Certifying the spin gap of a C₁₂H₁₀ hydrocarbon with one pentagon and one hexagon in the Pariser–Parr–Pople model

The molecule is C₁₂H₁₀, with the SMILES C=C1C(=C)c2ccccc2C1=C. Its 12 carbons, numbered in that order, have one π orbital each, and the 13 bonds are 1–2–3–4, 5–6–…–12, 2–11, 3–5 and 5–10. The Hamiltonian is H = −Σ tᵢⱼhᵢⱼ + U Σ nᵢ↑nᵢ↓ + Σ Vᵢⱼ(nᵢ − 1)(nⱼ − 1), where hᵢⱼ = Σσ (c†ᵢσ cⱼσ + h.c.) hops along a bond. The hopping tᵢⱼ is 2.6 eV on 1–2, 3–4 and 11–12, 2.2 eV on 2–3, 2–11, 3–5 and 10–11, and 2.4 eV on the other bonds, with U = 11.26 eV. The geometry is idealized as flat, with bonds of 1.4 Å, regular rings and radial bonds from the rings. The last sum has each pair of atoms once. At r Å apart, Vᵢⱼ is Ohno's form U/√(1 + (Ur/14.4)²) rounded to 0.01 eV, which at the shortest distances gives 7.59 eV at 1.40 Å, 5.54 eV at 2.265 Å and 5.25 eV at 2.425 Å.

For 12 π electrons in this finite lattice model, E(S) is the lowest energy with total spin S. Which spin lies lowest, and by how much?

Bounds are rounded outwards (lower ones down, upper ones up). Gaps and percentages come from the rounded numbers.

The Hückel levels are −5.766, −4.191, −3.404, −2.468, −2.019, −1.201, 1.475, 1.505, 2.430, 3.399, 4.920 and 5.318 eV, so 12 free electrons close a shell below a gap of 2.676 eV. Atom by atom, the frontier orbitals are (0.47, 0.22, −0.22, −0.48, 0.22, 0.09, −0.18, −0.18, 0.09, 0.22, −0.22, −0.48) at −1.201 eV and (0.58, −0.33, −0.23, 0.41, 0.001, 0.21, −0.13, −0.13, 0.21, 0.001, −0.23, 0.41) at 1.475 eV. The odd ring on atoms 2, 3, 5, 10 and 11 puts the graph outside Lieb's theorem. The table has the first four of the seven possible spins.

S | multiplets | free electrons | E(S) ≤ (Lanczos vector)
0 | 226,512 | −38.10 | −27.705
1 | 382,239 | −35.42 | −25.360
2 | 196,625 | −31.90 | −22.391
3 | 44,044 | −27.00 | −18.681

The trial states suggest Δ = E(1) − E(0) ≈ 2.345 eV, but a positive lower bound on Δ needs a lower bound on E(1) above −27.705 eV. We minimize ⟨H⟩ over moments for which ⟨A†B⟩ is a positive semidefinite matrix, and verify the dual solution in interval arithmetic. The sector enters as ⟨A†Z⟩ = 0 for Z = Σnᵢ − 12 and the total Sᶻ − S and S⁺, which annihilate a multiplet's top state. Moments are averaged over the symmetry (3↔11, 4↔12, 5↔10, 6↔9, 7↔8). Rung 0 draws A and B from 1, cᵢσ, nᵢ, nᵢ↑nᵢ↓, cᵢ↑cᵢ↓ and the spins Sᵢ, and each later rung adds a family, all together with adjoints, spin-rotated images and i ↔ j.

rung | added | moments | seconds | E(0) ≥ | E(1) ≥ | Δ ≥ | Δ ≤
0 | – | 261 and 474 | 0.5 | −38.094 | −35.383 | −7.678 | 12.734
1 | nᵢ↓cᵢ↑ on the 12 atoms | 364 and 680 | 0.9 | −32.546 | −30.915 | −3.210 | 7.186
2 | c†ᵢσ cⱼσ′ and cᵢσ cⱼσ′ on the 13 bonds | 854 and 1974 | 10 | −29.308 | −27.639 | 0.066 | 3.948
3 | Sᶻᵢcⱼ↑ + S⁻ᵢcⱼ↓ on the 13 bonds | 1237 and 2740 | 16 | −28.858 | −27.108 | 0.597 | 3.498
4 | nᵢcⱼ↑ on the 13 bonds | 1865 and 4015 | 47 | −28.417 | −26.713 | 0.992 | 3.057

Rung 2 is the first to prove Δ > 0, and the last bracket is 88% as wide as the expected gap. For the other spins, rung 2 without the condition on S⁺ gives E(S) ≥ −24.810 eV for all S ≥ 2. So the ground state is a singlet, and these bounds put every other spin at least 0.992 eV higher. The differences of each rung's two lower bounds, 1.631, 1.669, 1.750 and 1.704 eV from rung 1 on, are only estimates. At rung 2, a rotation-invariant mixture with only ⟨S²⟩ ≥ 2 has 854 moments and gives E(1) ≥ −29.126 eV, a loss of 1.487 eV. Keeping Sᶻ = 1 but dropping the condition on S⁺ gives −27.647 eV, a loss of 0.008 eV.

Some uncertified moments at rung 4, beside the symmetry-averaged trial states', are:

moment | S = 0, optimum | S = 0, trial | S = 1, optimum | S = 1, trial
⟨Sᶻ₁⟩ | 0.000 | 0.000 | 0.210 | 0.369
⟨Sᶻ₂⟩ | 0.000 | 0.000 | 0.038 | 0.092
⟨Sᶻ₃⟩ | 0.000 | 0.000 | 0.028 | 0.032
⟨Sᶻ₄⟩ | 0.000 | 0.000 | 0.211 | 0.219
⟨Sᶻ₅⟩ | 0.000 | 0.000 | 0.051 | 0.003
⟨Sᶻ₆⟩ | 0.000 | 0.000 | 0.041 | 0.010
⟨Sᶻ₇⟩ | 0.000 | 0.000 | 0.045 | 0.006
⟨h₁₂⟩ | 1.645 | 1.703 | 1.234 | 0.840
⟨h₂₃⟩ | 0.660 | 0.585 | 0.857 | 0.960
⟨h₃₄⟩ | 1.635 | 1.707 | 1.255 | 1.255
⟨h₃₅⟩ | 0.670 | 0.577 | 0.835 | 0.616
⟨h₅₆⟩ | 1.222 | 1.237 | 1.140 | 1.229
⟨h₅,₁₀⟩ | 1.133 | 1.172 | 0.984 | 1.143
⟨h₆₇⟩ | 1.281 | 1.288 | 1.256 | 1.276
⟨h₇₈⟩ | 1.247 | 1.269 | 1.167 | 1.271
electrons per orbital at −2.019 | 1.912 | 1.929 | 1.787 | 1.845
electrons per orbital at −1.201 | 1.839 | 1.887 | 1.246 | 1.218
electrons per orbital at 1.475 | 0.126 | 0.098 | 0.605 | 0.817
electrons per orbital at 1.505 | 0.124 | 0.092 | 0.414 | 0.197